Raising a lower bound a few pairs of Majorana operators at a time: 3 electrons in 4 orbitals of GeF at 2.10 Å

GeF, with its nuclei 2.10 Å apart along z. We keep 3 electrons in 4 localized ROHF/def2-SVP orbitals of the doublet, and freeze the other 38. Filled in the mean field: 1 = σ(Ge–F). Half filled: 2 = px(Ge). Empty: 3 = py(Ge), 4 = σ*(Ge–F).

Let a_p and b_p remove an up and a down electron from orbital p, and E_pq = a_p†a_q + b_p†b_q. Then H = Σ h_pq E_pq + ½ Σ (pq|rs) (E_pq E_rs − δ_qr E_ps) is defined by these rounded integrals, with h_pq = h_qp and (pq|rs) = (qp|rs) = (rs|pq). Any others are set to zero. That can drop small repulsion integrals. With that and the rounding, this H is only a model of the active space. Energies are in millihartree.
h11 = −1877, h22 = −826, h33 = −847, h44 = −922, h14 = 165
(11|11) = 856, (11|22) = 262, (11|33) = 274, (11|44) = 430, (22|22) = 354, (22|33) = 316, (22|44) = 308, (33|33) = 359, (33|44) = 314, (44|44) = 368
(12|12) = 3, (13|13) = 4, (14|14) = 103, (23|23) = 20, (24|24) = 19, (34|34) = 21
(11|14) = −190, (22|14) = 28, (33|14) = 26, (44|14) = −19
(12|24) = 6, (13|34) = 6

Number the spin orbitals so that c_p = a_p and c_(p+4) = b_p. Take the Majorana operators x_j = c_j† + c_j and w_j = c_j† − c_j, the second without its usual factor of i, to keep everything real. They all anticommute, and x_j† = x_j, w_j† = −w_j, x_j² = 1 and w_j² = −1. The occupation of spin orbital j is (1 − x_j w_j)/2. Then H is this sum:
−2168.75 + 269 x1w1 − 54.25 x1w4 + 54.25 w1x4 − 108 x2w2 − 107 x3w3 − 121.25 x4w4 + 269 x5w5 − 54.25 x5w8 + 54.25 w5x8 − 108 x6w6 − 107 x7w7 − 121.25 x8w8 + 64.75 x1w1x2w2 + 67.5 x1w1x3w3 + 81.75 x1w1x4w4 + 214 x1w1x5w5 − 47.5 x1w1x5w8 + 47.5 x1w1w5x8 + 65.5 x1w1x6w6 + 68.5 x1w1x7w7 + 107.5 x1w1x8w8 + 5.5 x1x2w2w4 + 0.75 x1w2x5w6 − 0.75 x1w2w5x6 + 1.5 x1w2x6w8 − 1.5 x1w2w6x8 + 5 x1x3w3w4 + x1w3x5w7 − x1w3w5x7 + 1.5 x1w3x7w8 − 1.5 x1w3w7x8 − 47.5 x1w4x5w5 + 25.75 x1w4x5w8 − 25.75 x1w4w5x8 + 7 x1w4x6w6 + 6.5 x1w4x7w7 − 4.75 x1w4x8w8 − 5.5 w1x2w2x4 − 0.75 w1x2x5w6 + 0.75 w1x2w5x6 − 1.5 w1x2x6w8 + 1.5 w1x2w6x8 − 5 w1x3w3x4 − w1x3x5w7 + w1x3w5x7 − 1.5 w1x3x7w8 + 1.5 w1x3w7x8 + 47.5 w1x4x5w5 − 25.75 w1x4x5w8 + 25.75 w1x4w5x8 − 7 w1x4x6w6 − 6.5 w1x4x7w7 + 4.75 w1x4x8w8 + 74 x2w2x3w3 + 72.25 x2w2x4w4 + 65.5 x2w2x5w5 + 7 x2w2x5w8 − 7 x2w2w5x8 + 88.5 x2w2x6w6 + 79 x2w2x7w7 + 77 x2w2x8w8 + 5 x2w3x6w7 − 5 x2w3w6x7 + 1.5 x2w4x5w6 − 1.5 x2w4w5x6 + 4.75 x2w4x6w8 − 4.75 x2w4w6x8 − 5 w2x3x6w7 + 5 w2x3w6x7 − 1.5 w2x4x5w6 + 1.5 w2x4w5x6 − 4.75 w2x4x6w8 + 4.75 w2x4w6x8 + 73.25 x3w3x4w4 + 68.5 x3w3x5w5 + 6.5 x3w3x5w8 − 6.5 x3w3w5x8 + 79 x3w3x6w6 + 89.75 x3w3x7w7 + 78.5 x3w3x8w8 + 1.5 x3w4x5w7 − 1.5 x3w4w5x7 + 5.25 x3w4x7w8 − 5.25 x3w4w7x8 − 1.5 w3x4x5w7 + 1.5 w3x4w5x7 − 5.25 w3x4x7w8 + 5.25 w3x4w7x8 + 107.5 x4w4x5w5 − 4.75 x4w4x5w8 + 4.75 x4w4w5x8 + 77 x4w4x6w6 + 78.5 x4w4x7w7 + 92 x4w4x8w8 + 64.75 x5w5x6w6 + 67.5 x5w5x7w7 + 81.75 x5w5x8w8 + 5.5 x5x6w6w8 + 5 x5x7w7w8 − 5.5 w5x6w6x8 − 5 w5x7w7x8 + 74 x6w6x7w7 + 72.25 x6w6x8w8 + 73.25 x7w7x8w8

E₀ is the lowest energy of this finite-basis H for N↑ = 2 up and N↓ = 1 down electrons. ⟨H⟩ is linear in the moments, the expectation values of products of Majorana operators. As H is real, we can take the state to be real. Then products that are minus their own adjoint have moment zero, and so do those that change N↑ by an odd number. Minimizing ⟨H⟩ over all values of the moments that meet a chosen set of necessary conditions is a semidefinite program, and gives a lower bound (the moment or sum-of-squares hierarchy, or bootstrap).

The conditions that we impose are:
- Box bounds: every moment is within ±1.
- The square O†O has ⟨O†O⟩ ≥ 0 for every real combination O of the operators in a chosen basis, so that their moment matrix ⟨A†B⟩ is positive semidefinite. The basis can hold 1 and any product of two Majorana operators. The matrix has two blocks: mixed, for those that change N↑ by one, and same-spin, for the others. A moment enters the program when it first appears in H or in a condition, so a larger basis can bring new unknowns. So we test a candidate on the known part of its matrix, leaving out the operators whose products with it are new moments.
- Sum rules: ⟨(2N↑ − 4)P⟩ = ⟨(2N↓ − 2)P⟩ = 0 for every operator P that the basis can hold, where 2N↑ = 4 − x1w1 − x2w2 − x3w3 − x4w4 and 2N↓ = 4 − x5w5 − x6w6 − x7w7 − x8w8.

This H is small enough to diagonalize, so we do that first. To make a trial state, we take the main kets of the exact lowest state, and optimize and round their amplitudes. This trial state, which we don't normalize, gives an upper bound. Its kets give the occupations of the spin orbitals, whose creators stand in that order.
ψ = 500|11001000⟩ + 36|01010001⟩ − 13|01011000⟩ − 7|10010100⟩ + 6|11000001⟩
Its energy is U ≈ −3210.611, and its correlation energy, counted from its first ket, is 7.6. By the gap we mean U minus the lower bound, and by a gain or loss a rise or fall of the lower bound. We also use E₀ to judge our progress and decide when to stop.

We start with these operators in the basis:
Block same-spin: 1, x1w1, x2w2, x3w3, x4w4, x5w5, x6w6, x7w7, x8w8
The bound is then −3831.

At each step we look for single operators or small groups that would rule out the current minimizer, and shortlist them, mainly by cheap estimates that use ψ. We try each candidate by solving again, and keep the one that raises the bound most per operator. Those that we show or work through are picked afterwards: the winner, and a sample that favours large gains and violations. Choices are made before rounding, and ties or very near ties are broken arbitrarily. Gains, losses and computed bounds follow from the rounded gaps, so a very small gain or loss shows as zero. Moments, matrix entries, weights and other diagnostics are each rounded from unrounded values, so they can disagree in the last digits, or show as zero when small. Numbers are computed in floating point unless they are called proved. Proved bounds are rounded outwards, and the windows between them come from the printed numbers, as do percentages. By the minimizer we mean the optimal moments, taken near their analytic centre if they aren't unique.

The dual solution is a certificate: it writes ⟨H⟩ as the bound plus nonnegative terms, such as weighted squares. A term's slack is its value in ψ, so the slacks add up to the gap and show where the bound, or ψ, falls short. In a tight certificate, an operator's square can therefore have a large weight only if the operator nearly annihilates ψ. A certificate's split into squares isn't unique, so squares that we quote in different places can come from different splits.

Step 1. The gap is 620. We try 13 candidates, and show 8.
(a) The minimizer has ⟨x5w8⟩ = 1 (−0.02 in ψ; coefficient −54.25 in ⟨H⟩, counting every term with this moment), ⟨x1w1x5w8⟩ = 1 (0.03 in ψ; coefficient −47.5 in ⟨H⟩) and ⟨x1w1⟩ = −1. For O = x1w1 − x5w8 + 1,
⟨O†O⟩ = 3 − 2⟨x1w1x5w8⟩ + 2⟨x1w1⟩ − 2⟨x5w8⟩ = 3.00 − 2.00 − 2.00 − 2.00 = −3.00, against 1.0 in ψ.
Adding x5w8 would constrain ⟨x1w1x5w8⟩, ⟨x5x7w7w8⟩, ⟨x5w8⟩, ⟨x5x6w6w8⟩ and 3 more, whose box-bound terms have slack 46 + 15 + 15 + 15 + 19 = 110. It gains 145.
(b) The minimizer has ⟨x1w4⟩ = 1 (−0.05 in ψ; coefficient −54.25 in ⟨H⟩), ⟨x1w4x5w5⟩ = 1 (0.05 in ψ; coefficient −47.5 in ⟨H⟩) and ⟨x5w5⟩ = −1. For O = x1x5 + x1w5 − w4x5,
⟨O†O⟩ = 3 + 2⟨x5w5⟩ − 2⟨x1w4⟩ − 2⟨x1w4x5w5⟩ = 3.00 − 2.00 − 2.00 − 2.00 = −3.00, against 1.0 in ψ.
Adding x1x5, x1w5 and w4x5 would constrain ⟨x1w4x5w5⟩ and ⟨x1w4⟩, whose box-bound terms have slack 51 + 43 = 94. They gain 106.
Gains from other candidates: x1w4 → 141; x1w4, w1x4 and w5x8 → 361; w1x4, x5w8 and w5x8 → 363; w1w4 → 70; w5x8 → 145; w5w8 → 73.
We keep x5w8.

Step 2. The gap is 475. We try 12 candidates, and show 9.
(a) The minimizer has ⟨x1w4⟩ = 1 (−0.05 in ψ; coefficient −54.25 in ⟨H⟩) and ⟨x1w1x3w3⟩ = −1.00. For O = x1w1 + 0.7 w1w4 + 0.7 x3w3,
⟨O†O⟩ = 1.98 − 1.4⟨x1w4⟩ + 1.4⟨x1w1x3w3⟩ = 1.98 − 1.40 − 1.40 = −0.82, against 0.67 in ψ.
Adding w1w4 would constrain ⟨x1w4⟩ and ⟨w1x4⟩, whose box-bound terms have slack 43 + 43 = 86. It gains 71.
(b) The minimizer has ⟨x1w4x8w8⟩ = 1 (−0.05 in ψ; coefficient −4.75 in ⟨H⟩), ⟨x1w4x5w5⟩ = 1 (0.05 in ψ; coefficient −47.5 in ⟨H⟩) and ⟨x5w5x8w8⟩ = −1. For O = x1w4 − x5w5 − x8w8,
⟨O†O⟩ = 3 − 2⟨x1w4x5w5⟩ − 2⟨x1w4x8w8⟩ + 2⟨x5w5x8w8⟩ = 3.00 − 2.00 − 2.00 − 2.00 = −3.00, against 1.0 in ψ.
Adding x1w4 would constrain ⟨x1w4x5w5⟩, ⟨x1w4⟩, ⟨x1w4x5w8⟩ and ⟨x1w4x8w8⟩, whose box-bound terms have slack 51 + 43 + 22 + 12 = 128. It gains 156.
Gains from other candidates: x1x4 → 71; x1w4, w1x4 and w5x8 → 272; w1x4 → 156; x5x8 → 4; x1x5, x1w5 and w4w5 → 106; x1x5, w4x5 and w4w5 → 106; x1w5, w4x5 and w4w5 → 106.
We keep x1w4. The new certificate has x1w4 in the square of x5w5 + x1w1 − 0.48 x5w8 − 0.47 x1w4 + 1.58 + …, with weight 57, and its cross terms with x1w4 supply all of the coefficient 25.75 of ⟨x1w4x5w8⟩ in ⟨H⟩.

Step 3. The gap is 319. We try 12 candidates, and show 8.
Terms with most slack, taking at most one from each block: 52(1 + ⟨w1x4x5w5⟩) has 50; 47(1 + ⟨x1w1w5x8⟩) has 46; the square of x1w1 + 0.84 x5w5 − 0.41 x5w8 + 1.76 + … with weight 74 has 29.
(a) The minimizer has ⟨x4w4w5x8⟩ = −1 (0.03 in ψ; coefficient 4.75 in ⟨H⟩), ⟨x1w1w5x8⟩ = −1 (−0.03 in ψ; coefficient 47.5 in ⟨H⟩) and ⟨x1w1x4w4⟩ = −1.00. For O = x1w1 + x4w4 + w5x8,
⟨O†O⟩ = 3 + 2⟨x1w1x4w4⟩ + 2⟨x1w1w5x8⟩ + 2⟨x4w4w5x8⟩ = 3.00 − 2.00 − 2.00 − 2.00 = −3.00, against 1.0 in ψ.
Adding w5x8 would constrain ⟨x1w1w5x8⟩, ⟨x1w4w5x8⟩, ⟨x2w2w5x8⟩, ⟨x3w3w5x8⟩ and 2 more, whose box-bound terms have slack 46 + 22 + 8 + 7 + 5 = 88. It gains 62.
(b) The minimizer has ⟨x2w2w5x8⟩ = 1 (−0.02 in ψ; coefficient −7 in ⟨H⟩) and ⟨x8w8⟩ = 1.00. For O = w2x8 + 0.7 x2w5 − 0.7 w2w8,
⟨O†O⟩ = 1.98 − 1.4⟨x2w2w5x8⟩ − 1.4⟨x8w8⟩ = 1.98 − 1.40 − 1.40 = −0.82, against 0.62 in ψ.
Adding x2w5, w2x8 and w2w8 would constrain ⟨x2w2w5x8⟩, whose box-bound term has slack 8. They gain 11.
Gains from other candidates: x1w2, w1x2 and x6w8 → 1; x1x4 → 15; w1x4 → 60; w1w4 → 15; x2x5, x2w5 and w2x8 → 11; x2x8, w2x5 and w2w5 → 11.
We keep w5x8.

In tables, O combines the new operators, and perhaps some already in the basis, so that its square has a negative average at the minimizer.

Step 4. The gap is 256.5. We try 13 candidates, and show 6.
The off-diagonal moments that lower the minimizer's energy most, relative to ψ, are ⟨w1x4x5w5⟩ = −1 (−0.05 in ψ; coefficient 47.5 in ⟨H⟩), ⟨w1x4x5w8⟩ = 1 (0.14 in ψ; coefficient −25.75 in ⟨H⟩) and ⟨w1x4w5x8⟩ = −1 (−0.14 in ψ; coefficient 25.75 in ⟨H⟩).
The minimizer has ⟨x1w4x5w8⟩ = −0.95 (−0.14 in ψ; coefficient 25.75 in ⟨H⟩) and ⟨x8w8⟩ = 0.99. For O = x5w8 + 0.7 x1w4 − 0.7 x5x8,
⟨O†O⟩ = 1.98 + 1.4⟨x1w4x5w8⟩ − 1.4⟨x8w8⟩ = 1.98 − 1.33 − 1.39 = −0.74, against 0.40 in ψ.
Adding x5x8 gains 45.6.
Other candidates:
add | O | ⟨O†O⟩ | in ψ | gain
x1w2, x2w4, x6w8 | x1w2 + x2w4 + x6w8 | −2.8 | 2.9 | 1.0
x1w3, x7w8, w7x8 | x1w3 + x7w8 − w7x8 | −3.0 | 1.0 | 2.7
w1x4 | w1x4 − 0.8 x2w2 + 0.8 w5x8 − 0.7 x7w7 | −3.5 | 1.4 | 53.2
w5w8 | w5x8 − 0.7 x1w4 − 0.7 w5w8 | −0.74 | 0.40 | 45.6
x1x7, x1w7, w3w8 | x1x7 − 0.7 x1w7 + 0.7 w3w8 | −0.82 | 0.58 | 1.4
We keep w1x4.

Step 5. The gap is 203.3. We try 12 candidates, and show 7.
add | O | ⟨O†O⟩ | in ψ | gain
x1x4 | x1w4 − 0.7 x1x4 + 0.7 x5w8 | −0.69 | 0.40 | 85.9
w1w4 | w1x4 − 0.7 w1w4 − 0.7 x5w8 | −0.69 | 0.40 | 85.9
w2x4, w2w4, w6x8 | w2x4 − 0.7 w2w4 + 0.7 w6x8 | −0.79 | 0.60 | 3.8
x3x4, x3w4, x7w8 | x3w4 − 0.7 x3x4 + 0.7 x7w8 | −0.79 | 0.60 | 4.2
x3x4, x3w4, w7x8 | x3w4 − 0.7 x3x4 − 0.7 w7x8 | −0.79 | 0.60 | 4.2
w5w8 | w5x8 − 0.7 x1w4 − 0.7 w5w8 | −0.70 | 0.40 | 81.8
x1x7, x1w7, w3w8 | x1x7 − 0.7 x1w7 + 0.7 w3w8 | −0.82 | 0.58 | 1.5
We keep x1x4. To see why x1x4 and x1w4 go together, note that x1x4|11001000⟩ = x1w4|11001000⟩. So this ket of ψ is annihilated by x1x4 − x1w4. Its square averages to 0.024 in ψ, against 1.0 for x1x4 alone. The new certificate has x1x4 in the square of x1w1 + 0.84 x1x4 − 0.49 x1w4 + 0.19 x4w4 + 1.11 + …, with weight 100, and its cross terms with x1x4 supply −32 of the coefficient −54.25 of ⟨x1w4⟩ in ⟨H⟩.

Step 6. The gap is 117.4. We try 13 candidates, and show 7.
Terms with most slack: the square of x1w1 + 0.79 x1x4 + 0.63 x5w5 + 1 + … with weight 108 has 22; 5.3(1 + ⟨x3w4x7w8⟩) has 5.
Off the diagonal, the energy is lowered most by ⟨x1w1x5w8⟩ = 0.41 (0.03 in ψ; coefficient −47.5 in ⟨H⟩), ⟨x1w1w5x8⟩ = −0.41 (−0.03 in ψ; coefficient 47.5 in ⟨H⟩) and ⟨w1x4x5w8⟩ = 0.37 (0.14 in ψ; coefficient −25.75 in ⟨H⟩).
add | O | ⟨O†O⟩ | in ψ | gain
w1w4 | x1x4 − x1w4 − w1x4 + w1w4 | −0.13 | 0.003 | 0.1
x5x8 | x5w8 − 0.8 x5x8 + 0.6 x2w2 − 0.5 x1w1 | −0.63 | 0.071 | 20.1
w5w8 | w5x8 − 0.8 w5w8 − 0.6 x2w2 + 0.5 x1w1 | −0.63 | 0.071 | 20.1
x1x7, x1w7, w3w8 | x1x7 − 0.7 x1w7 + 0.7 w3w8 | −0.82 | 0.58 | 1.4
x1x7, w1x7, w3w8 | x1x7 + 0.8 w3w8 + 0.7 w1x7 | −0.70 | 0.75 | 0.8
w1x5, x2x6, x2w6 | x2w6 + 0.7 w1x5 − 0.7 x2x6 | −0.82 | 0.58 | 0.8
w1w5, x2x6, x2w6 | x2x6 + 0.7 w1w5 − 0.7 x2w6 | −0.82 | 0.58 | 0.8
We keep x5x8. Note that x5x8|11001000⟩ = x5w8|11001000⟩. So this ket of ψ is annihilated by x5x8 − x5w8. Its square averages to 0.021 in ψ, against 1.0 for x5x8 alone. The new certificate has x5x8 in the square of x5w8 − 0.81 x5x8 − 0.31 x1w1 − 0.43 + …, with weight 160.

Step 7. The gap is 97.3. We try 26 candidates, and show 7.
Gains from some candidates: x1w3, x7x8 and x7w8 → 1.1; x1w3, x7w8 and w7x8 → 2.6; x1w3, w7x8 and w7w8 → 1.1; w1x3, x3w4 and w7x8 → 1.3; w1x3, w5x7 and w5w7 → 0.9; w1x3, x7w8 and w7x8 → 2.6; x1x7, x1w7 and w3w8 → 1.4.
A larger group can help where its members can't. So when progress is slow, we may also add many of a block's operators at once, and repeatedly drop those that the certificate needs least. Of the groups along the way that are small enough for one step (never over 14) and keep over 15% of the gain that the pruning starts with, we take the one that gains most per operator. Blocks that lack fewer than four operators are left out. A dash means that the operators added gain too little to be worth pruning, or that pruning left no such group. In blocks same-spin and mixed the pruning starts from only 40 of the missing operators.
block | missing operators | gain from all | group left by pruning | its gain | per operator
same-spin | 42 | 88.2 | x2w4, w2x4, x6w8, w6x8 | 16.1 | 4.0
mixed | 64 | 97.3 | – | – | –
We keep x2w4, w2x4, x6w8 and w6x8.

Step 8. The gap is 81.2. We try 20 candidates, and show 4.
Off the diagonal, the energy is lowered most by ⟨x3w4x7w8⟩ = −1 (0.00 in ψ; coefficient 5.25 in ⟨H⟩), ⟨x3w4w7x8⟩ = 1 (0.00 in ψ; coefficient −5.25 in ⟨H⟩) and ⟨w3x4x7w8⟩ = 1 (0.00 in ψ; coefficient −5.25 in ⟨H⟩).
Gains from some candidates: x1w2 → 3.0; x1w2 and w1x2 → 6.0; w1x2 → 3.0; x1x7, x1w7 and w3w8 → 1.4.
We again add many operators at once and prune them. In block mixed the pruning starts from only 40 of the missing operators.
block | missing operators | gain from all | group left by pruning | its gain | per operator
same-spin | 38 | 72.1 | x3w4, w3x4, x7w8, w7x8 | 20.1 | 5.0
mixed | 64 | 81.2 | – | – | –
We keep x3w4, w3x4, x7w8 and w7x8.

Step 9. The gap is 61.1. We try 30 candidates, and show 9.
Terms with most slack: the square of x1w1 + 0.92 x5w5 + 0.74 x1x4 + 1.32 + … with weight 76 has 5; 5.0(1 + ⟨x2w3x6w7⟩) has 5; 5.0(1 − ⟨x2w3w6x7⟩) has 5.
add | O | ⟨O†O⟩ | in ψ | gain
x1w3, w1x3, x5w7 | x7w8 − w7x8 + 0.9 x1w3 − 0.9 w1x3 + 0.6 x5w7 | −6.9 | 3.6 | 9.0
x1w2 | x1w2 + x6w8 − w6x8 | −2.9 | 1.0 | 3.0
x1w2, w1x2 | x6w8 − w6x8 + 0.8 x1w2 − 0.8 w1x2 | −5.3 | 0.02 | 5.9
x1w3 | x1w3 + x7w8 − w7x8 | −2.9 | 1.0 | 3.0
w1x2 | w1x2 − x6w8 + w6x8 | −2.9 | 1.0 | 3.0
w1x3 | w1x3 − x7w8 + w7x8 | −2.9 | 1.0 | 3.0
x5w7 | x5w7 + 0.8 x3w4 − 0.8 w3x4 | −1.2 | 1.0 | 2.0
w5x6 | w5x6 − 0.7 x2w4 + 0.7 w2x4 | −0.61 | 2.9 | 1.7
x1x7, x1w7, w3w8 | x1x7 − 0.7 x1w7 + 0.7 w3w8 | −0.82 | 0.58 | 1.4
We keep x1w3, w1x3 and x5w7. The new certificate has x1w3 in the square of x7w8 − w7x8 + 0.67 x5w7 + 0.33 x1w3 + …, with weight 2.2, and its cross terms with x1w3 supply all of the coefficient −1.5 of ⟨x1w3w7x8⟩ in ⟨H⟩.

Step 10. The gap is 52.1. We try 29 candidates, and show 6.
Off the diagonal, the energy is lowered most by ⟨x2w3x6w7⟩ = −1 (0.00 in ψ; coefficient 5 in ⟨H⟩), ⟨x2w3w6x7⟩ = 1 (0.00 in ψ; coefficient −5 in ⟨H⟩) and ⟨w2x3x6w7⟩ = 1 (0.00 in ψ; coefficient −5 in ⟨H⟩).
add | O | ⟨O†O⟩ | in ψ | gain
x1w2, w1x2 | x6w8 − w6x8 + 0.9 x1w2 − 0.9 w1x2 | −6.3 | 0.03 | 6.0
x1w2 | x1w2 + x6w8 − w6x8 | −2.9 | 1.0 | 3.0
x1w2, w1x2, x5w6 | x1w2 − w1x2 + 0.9 x5w6 − 0.9 w6x8 | −4.6 | 1.6 | 8.9
x1w2, w1x2, w5x6 | x1w2 − w1x2 − 0.9 w5x6 + 0.9 x6w8 | −4.6 | 1.6 | 8.9
x1x3 | w1x3 + 0.8 x1x3 − 0.7 x5w7 | −0.56 | 0.55 | 0.4
w1w5, x3x7, x3w7 | x3x7 + 0.7 w1w5 − 0.7 x3w7 | −0.82 | 0.58 | 0.9
We keep x1w2 and w1x2. The new certificate has x1w2 in the square of x6w8 − w6x8 + 0.19 x2w4 + 0.06 x1w2 + …, with weight 12, and its cross terms with x1w2 supply all of the coefficient 1.5 of ⟨x1w2x6w8⟩ in ⟨H⟩.

Steps 11 to 17, showing only what we keep:
step | gap | add | O | ⟨O†O⟩ | in ψ | gain
11 | 46.1 | x5w6 | x5w6 + 0.8 x1w2 − 0.8 w1x2 | −1.5 | 1.0 | 2.9
12 | 43.2 | w5x7 | w5x7 − 0.8 x3w4 + 0.8 w3x4 | −1.3 | 1.0 | 2.8
13 | 40.4 | x5x7 | x5w7 − 0.8 x5x7 + 0.4 x1w3 − 0.4 w1x3 | −0.60 | 0.68 | 3.7
14 | 36.7 | w5x6 | w5x6 − 0.8 x1w2 + 0.8 w1x2 | −1.6 | 1.0 | 2.1
15 | 34.6 | x5x6 | x5w6 − 0.8 x5x6 + 0.6 x2w4 | −0.48 | 0.37 | 3.7
16 | 30.9 | x2w3, x6w7, w6x7 | x2w3 + x6w7 − w6x7 | −3.0 | 1.0 | 9.3
17 | 21.62 | w2x3 | w2x3 − x6w7 + w6x7 | −3.0 | 1.0 | 9.05

Step 18. The gap is 12.57. We try 26 candidates, and show 4.
Terms with most slack: the square of x1w1 + 0.79 x5w5 + 0.71 x1x4 + 1.21 + … with weight 90 has 5.8.
Off the diagonal, the energy is lowered most by ⟨x1w4w5x8⟩ = 0.29 (0.14 in ψ; coefficient −25.75 in ⟨H⟩), ⟨x1w4x5w8⟩ = −0.29 (−0.14 in ψ; coefficient 25.75 in ⟨H⟩) and ⟨w1x4x5w8⟩ = 0.28 (0.14 in ψ; coefficient −25.75 in ⟨H⟩).
Gains from some candidates: x1x3 and w1w3 → 0.09; w5w8 → 0.44; w6w8 → 0.01; x1w5, w3x7 and w3w7 → 0.01.
We again add many operators at once and prune them. In block mixed the pruning starts from only 40 of the missing operators.
block | missing operators | gain from all | group left by pruning | its gain | per operator
same-spin | 20 | 3.51 | x2x4, w2w4, x3x4, w3w4, w5w8 | 2.46 | 0.49
mixed | 64 | 12.56 | x1x8, x1w8, w1x8, w1w8 | 1.45 | 0.36
We keep x2x4, w2w4, x3x4, w3w4 and w5w8.

Step 19. The gap is 10.11. We try 25 candidates, and show 7.
Gains from some candidates: x1x2 → 0.05; x1x3 → 0.16; w1w3 → 0.16; w1w4 → 0.13; w5w7 → 0.24; w1w5, x3x7 and x3w7 → 0.02; w1x7, w1w7 and x3w5 → 0.02.
We again add many operators at once and prune them. In block mixed the pruning starts from only 40 of the missing operators.
block | missing operators | gain from all | group left by pruning | its gain | per operator
same-spin | 15 | 1.05 | w1w4, w5w7 | 0.37 | 0.19
mixed | 64 | 10.10 | x1x5, x1w5, w1x5, w1w5 | 3.14 | 0.79
We keep x1x5, x1w5, w1x5 and w1w5.

Step 20, showing only what we keep:
step | gap | add | O | ⟨O†O⟩ | in ψ | gain
20 | 6.97 | x4x8 | x1x5 + x1w5 + w1x5 + w1w5 + 0.4 x4x8 | −0.21 | 0.013 | 3.80

At step 9 we also tried adding many operators at once and pruning them, but got no better small group. With 38 operators added, the bound is −3213.78 and the gap is 3.17. We stop here to keep the program small.

Gains from completing one block: same-spin → 1.69; mixed → 3.16.
Putting every allowed operator into the basis would leave a gap of 0.006.

The sum-of-squares certificate for the conditions that we chose, rounded to rational numbers and verified in exact arithmetic, proves E₀ ≥ −3213.78. These are some of its main squares:
weight | operator | slack
91 | x1x4 + 0.86 w1x4 + 0.54 x5w5 + 0.22 + … | 0.15
65 | w5x8 − 0.99 w5w8 + 0.41 x1w1 − 0.34 x5x8 + … | 0.13
58 | x5w8 − 0.99 x5x8 − 0.61 x1w1 − 0.4 + … | 0.24
37 | w1w5 + 0.98 x1w5 + 0.98 x1x5 + 0.97 w1x5 + … | 0.05
30 | x6w7 − w6x7 + 0.08 x2w3 − 0.08 w2x3 | 0.86
17 | x5w6 − 0.93 x5x6 − 0.19 w6x8 + 0.19 x6w8 + … | 0.28
Note that x1x4|11001000⟩ = −w1x4|11001000⟩. So this ket of ψ is annihilated by x1x4 + w1x4. Its square averages to 0.023 in ψ, against 1.0 for x1x4 alone.
Note that w5x8|11001000⟩ = w5w8|11001000⟩. So this ket of ψ is annihilated by w5x8 − w5w8. Its square averages to 0.021 in ψ, against 1.0 for w5x8 alone.
Note that x5w8|11001000⟩ = x5x8|11001000⟩. So this ket of ψ is annihilated by x5w8 − x5x8. Its square averages to 0.021 in ψ, against 1.0 for x5w8 alone.

With the trial state, we have proved −3213.78 ≤ E₀ ≤ −3210.61, a window of 3.17, or 42% of ψ's correlation energy. Our earlier diagonalization gave E₀ ≈ −3210.62, so the lower bound is off by 3.16 and the upper by 0.01.